Sturmian bounds for LiH₁₀¹²⁺ as a centred tetrahedron with a larger concentric octahedron

Nucleus 1 (charge 3) is at the origin; nuclei 2–5 (charge 1) are 0.8 from the origin along (1,1,1), (1,−1,−1), (−1,1,−1) and (−1,−1,1); nuclei 6–11 (charge 1) are 1.2 from the origin along ±x, ±y and ±z. They are held fixed. An electron in ℝ³, at distances r₁, …, r₁₁ from them, has H = −½Δ − 3/r₁ − 1/r₂ − … − 1/r₁₁ in atomic units. We enclose its ground energy E.

Bounds are rounded outwards (lower ones down, upper ones up), and the ratios Mv/v up for E's lower bound and down for its upper one. Gaps and percentages of −E come from the printed bounds.

The point group Td makes the sites within {2–5} and {6–11} equivalent. The table gives the distances Rᵢⱼ, the potential of the other charges Zⱼ, and ⟨H⟩ (rounded up) in each nucleus's own 1s orbital. Distances, overlaps and matrices are shown rounded, but used unrounded.
site | to 1 | to 2–5 | to 6–11 | Σ Zⱼ/Rᵢⱼ | 1s energy
1 | – | 0.8 (×4) | 1.2 (×6) | 10.0 | −14.3
2 | 0.8 | 1.31 (×3) | 0.986 (×3), 1.79 (×3) | 10.8 | −8.54
6 | 1.2 | 0.986 (×2), 1.79 (×2) | 1.70 (×4), 2.4 | 8.42 | −7.54
Site 1 gives E ≤ −14.3, and merging all 13 units of charge gives E ≥ −84.5.

In the inner product of −½Δ + k²/2, k/rᵢ = Σₙ Pᵢₙ/n, where Pᵢₙ projects on the n² Sturmians of shell n about site i (hydrogen orbitals, all with exponent k). So H ≥ −k²/2 exactly when K = Σ ZᵢPᵢₙ/n is at most k (Birman–Schwinger). Past shell N, replacing 1/n by 1/(N+1) raises K and gives a lower bound on E, while replacing it by 0 gives an upper bound. As Σₙ Pᵢₙ = 1, either leaves a finite matrix.

For N = 1, K ≤ 6.5 + ½Σ ZᵢPᵢ₁, and that sum's nonzero eigenvalues are those of Mᵢⱼ = S(Rᵢⱼ)Zⱼ, with the overlap S(R) = (1+kR)e^(−kR). For a positive v, the top one lies between the least and greatest (Mv)ᵢ/vᵢ (Collatz–Wielandt). At k = 8.1, S(0.8) = 0.011, S(0.986) = 0.0031, S(1.2) = 0.00064 and the rest are under 0.0005. Here are M, with its columns summed over equivalent sites, and a v:
M | 1 | 2–5 | 6–11 | v | Mv/v
1 | 3 | 0.046 | 0.004 | 1 | 3.050
2 | 0.034 | 1.001 | 0.009 | 1 | 1.045
6 | 0.002 | 0.006 | 1.000 | 1 | 1.009
So K ≤ 6.5 + 3.050/2 ≤ 8.1, and E ≥ −32.805.
For the upper bound, K ≥ Σ ZᵢPᵢ₁. At k = 3.4, S(0.8) = 0.245, S(0.986) = 0.152, S(1.2) = 0.086, S(1.31) = 0.064, S(1.70) = 0.021, S(1.79) = 0.016 and S(2.4) = 0.0026. Here are M, with its columns summed over equivalent sites, and a v:
M | 1 | 2–5 | 6–11 | v | Mv/v
1 | 3 | 0.980 | 0.515 | 14 | 3.423
2 | 0.735 | 1.192 | 0.506 | 5 | 3.453
6 | 0.258 | 0.338 | 1.087 | 2 | 3.734
So K reaches 3.423 ≥ 3.4, and E ≤ −5.78.

More shells, with k tuned, give these bounds in interval arithmetic. Only functions invariant under Td are needed, as the ground state is positive.
N | functions | tail 13/(N+1) | lower | upper | gap/(−E) | time
1 | 3 | 13/2 | −32.1 | −5.8 | 183% | 30 ms
2 | 8 | 13/3 | −20.3 | −8.4 | 83% | 30 ms
3 | 16 | 13/4 | −16.3 | −10.9 | 38% | 30 ms
4 | 29 | 13/5 | −15.1 | −12.8 | 16% | 30 ms
6 | 72 | 13/7 | −14.58 | −14.13 | 3.1% | 40 ms
8 | 144 | 13/9 | −14.48 | −14.29 | 1.3% | 60 ms
12 | 403 | 1 | −14.431 | −14.369 | 0.43% | 0.3 s
16 | 866 | 13/17 | −14.419 | −14.389 | 0.21% | 1.2 s
20 | 1591 | 13/21 | −14.414 | −14.397 | 0.12% | 3.5 s
From N = 12 to 20 the gap falls like N^−2.5. The upper bound passes site 1's −14.3 by N = 12. An uncertified Ritz calculation in 482 Gaussians gives −14.407.

A cut only misprices the weight beyond it. Here, uncertified, are the N = 20 trial state's weights ⟨Pᵢₙ⟩ in percent, the Gaussians' ⟨1/rᵢ⟩ = −∂E/∂Zᵢ, and the same derivative of the N = 2 lower bound.
site | n=1 | 2 | 3 | 4 | 5 | 6 | n>6 | ⟨1/rᵢ⟩ | at N=2
1 | 74.3 | 22.7 | 2.7 | 0.2 | <0.1 | <0.1 | 0.1 | 3.13 | 6.15
2 | 3.7 | 18.6 | 38.0 | 27.3 | 6.0 | 2.0 | 4.4 | 1.24 | 2.11
6 | 0.3 | 3.0 | 14.4 | 31.5 | 28.6 | 10.2 | 12.0 | 0.833 | 2.06
So ⟨−½Δ⟩ ≈ −14.41 + 3×3.13 + 4×1.24 + 6×0.833 ≈ 4.9. Cutting only some sites from 16 shells to 2 drops the lower bound from −14.42 to −17.78 for {6–11} (23% of −E), −15.24 for {2–5} (5.7%) and −14.43 for {1} (0.069%).

Changing the charge of {2–5}, at N = 16:
charge | E
0.25 | [−10.724, −10.694]
0.5 | [−11.950, −11.920]
0.75 | [−13.182, −13.152]
1 | [−14.419, −14.389]
1.25 | [−15.660, −15.631]
1.5 | [−16.907, −16.877]
E is concave in it, with slope −4⟨1/r₂⟩. So the chords from 1 to 0.25 and 1.5 prove 1.2 ≤ ⟨1/r₂⟩ ≤ 1.26.